The best shape of cluster for the Kondo lattice model on the cubic lattice of columnar dimers at n = 1

Spin-½ electrons move on an infinite three-dimensional lattice with sites A and B in each cell. Each site i also has a localized spin ½, labelled i′. Each cell's bonds, with the far end's cell offset in brackets, are of three types:
  α (dimers): A–B, with t = 1
  β (between dimers): B–A(1,0,0), with t = 0.8
  γ (between dimers): A–A(0,1,0), B–B(0,1,0), A–A(0,0,1), B–B(0,0,1), with t = 0.8
Each site has six bonds.

  H = −Σ_bonds t T_ij + Σ_sites J_K S_i·S_i′,

with T_ij = Σ_σ (c†_iσ c_jσ + h.c.) and S_i the spin at i. Here J_K = −4. There is n = 1 electron per site, and e is the ground-state energy per site.

Which of these clusters of five sites gives the highest lower bound on e? Sites are named by position, so B100 is site B of cell (1,0,0).
  (a) A000 B000 B001 B010 A100
  (b) A000 B000 B001 A100 B100
  (c) A000 B000 B001 A100 A101
  (d) A000 B000 A001 B001 A100

Bounds are rounded outwards (lower ones down, upper ones up). Gaps come from the printed numbers.

Averaging a ground state over the lattice's symmetries keeps its energy and gives equivalent terms equal means. All sites are equivalent. So if a cluster operator h has the same total coefficient, for each type of term, as one cell of H, then 2e = ⟨h⟩, which is at least the lowest level λ of h over all sectors of particle number and Sᶻ. Particle–hole symmetry makes a chemical potential unnecessary. A cluster's means refer to the lowest state of h, or to a mixture if there are several. A cell has one α bond, one β bond and four γ bonds, so with the sites numbered as listed, equal weights are:
cluster | bonds | shape | weight of a bond (α, β, γ) | of a site
(a) | α 12, β 25, γ 23 24 | star | 1, 1, 2 | 2/5
(b) | α 12 45, β 24, γ 23 | tree | 1/2, 1, 4 | 2/5
(c) | α 12, β 24 35, γ 23 45 | 4-ring, one dangling site | 1, 1/2, 2 | 2/5
(d) | α 12 34, β 25, γ 13 24 | 4-ring, one dangling site | 1/2, 1, 2 | 2/5

Upper bounds come from trial states. Uncorrelated sites, filled at random so as to minimize just the on-site terms, have energy −1. A Fermi sea among frozen local spins (hardly any net spin) gives e ≤ −2.0549. Separate rods holding 13/24 of the bonds, in matrix-product states of bond dimension 50, give e ≤ −1.7524. A gap is the distance from a lower bound to −2.0549, relative to the energy −1 + 2.0549 = 1.0549 gained over the uncorrelated sites.

N lists the particle numbers in one optimal mixture, with uncertified probabilities.
cluster | equal weights | optimized weights | gap | N | seconds
(a) | −3.2474 | −2.9226 | 82% | 4 (0.006), 5 (0.629), 6 (0.007), 7 (0.345), others (0.013) | 2
(b) | −4.2617 | −3.7190 | 158% | 2 (0.009), 3 (0.196), 4 (0.051), 5 (0.475), 6 (0.043), 7 (0.217), 8 (0.009) | 8
(c) | −3.8700 | −3.6704 | 153% | 5 | 5
(d) | −3.7803 | −3.6197 | 148% | 5 | 4

Cluster (a) is best either way. More bonds do not settle it: (c) has 5, against 4 in (a). Reweighting helps (b) most, by 0.5427.

The weights of (b) round to
  h = −T_12 − 0.8 T_24 − 3.2 T_23 − 8 S_2·S_2′.
With 0, 1, 2, … electrons the lowest levels are about 0.00, −4.59, −7.438, −7.438, −7.438, −7.438, −7.438, −7.438, −7.438, −4.59, 0.00. The proved minimum gives e ≥ −7.4380/2 = −3.7190.

The weights of (d) round to
  h = −0.58 T_12 − 0.42 T_34 − 0.8 T_25 − 0.42 T_13 − 2.78 T_24 − 0.11 S_1·S_1′ − 6.45 S_2·S_2′ − 0.8 S_3·S_3′ − 0.64 S_4·S_4′.
The levels are about 0.00, −3.94, −6.47, −6.94, −7.231, −7.239, −7.231, −6.94, −6.47, −3.94, 0.00. The proved minimum gives e ≥ −7.2393/2 ≥ −3.6197.

For (a), h is the sum over rows of the coefficient times the average of the operators.
operators | equal share | mean at equal shares (uncertified) | optimized coefficient, rounded
S_i·S_i′, total −8:
  S_1·S_1′ | 1/5 | 0.22 | 0
  S_2·S_2′ | 1/5 | 0.06 | −8
  S_3·S_3′, S_4·S_4′ | 2/5 | 0.17 | 0
  S_5·S_5′ | 1/5 | 0.23 | 0
The terms that leave no choice add −T_12 − 0.8 T_25 − 3.2(T_23 + T_24)/2.
The levels are about 0.00, −3.79, −5.845, −5.845, −5.845, −5.845, −5.845, −5.845, −5.845, −3.79, 0.00. The proved minimum gives e ≥ −5.8451/2 ≥ −2.9226. Equal weights let ⟨S_5·S_5′⟩ exceed ⟨S_2·S_2′⟩ by 0.17, and the optimum brings both to about 0.13.

The gap 0.8677 of (a) splits among the terms of H by the difference of their uncertified means:
term | coefficient per site | mean in the bound | in the best trial state | part of the gap
T_ij on α bonds | −0.5 | 0.7145 | 0.7124 | 0.001
T_ij on β bonds | −0.4 | 0.5717 | 0.5573 | 0.006
T_ij on γ bonds | −1.6 | 1.1435 | 0.5519 | 0.947
S_i·S_i′ | −4 | 0.1268 | 0.1482 | −0.086

Two shapes can share H, each adding its own λ. Pairing (a) with (d) gains nothing at this precision. No other pair was tried.

Result: −2.9226 ≤ e ≤ −2.0549, a gap of 82%. The lower bound comes from cluster (a), as worked above.

With J_K tripled, the optimized bounds become (a) −4.2346, (b) −4.8921, (c) −4.8518 and (d) −4.8130, so the lead is unchanged.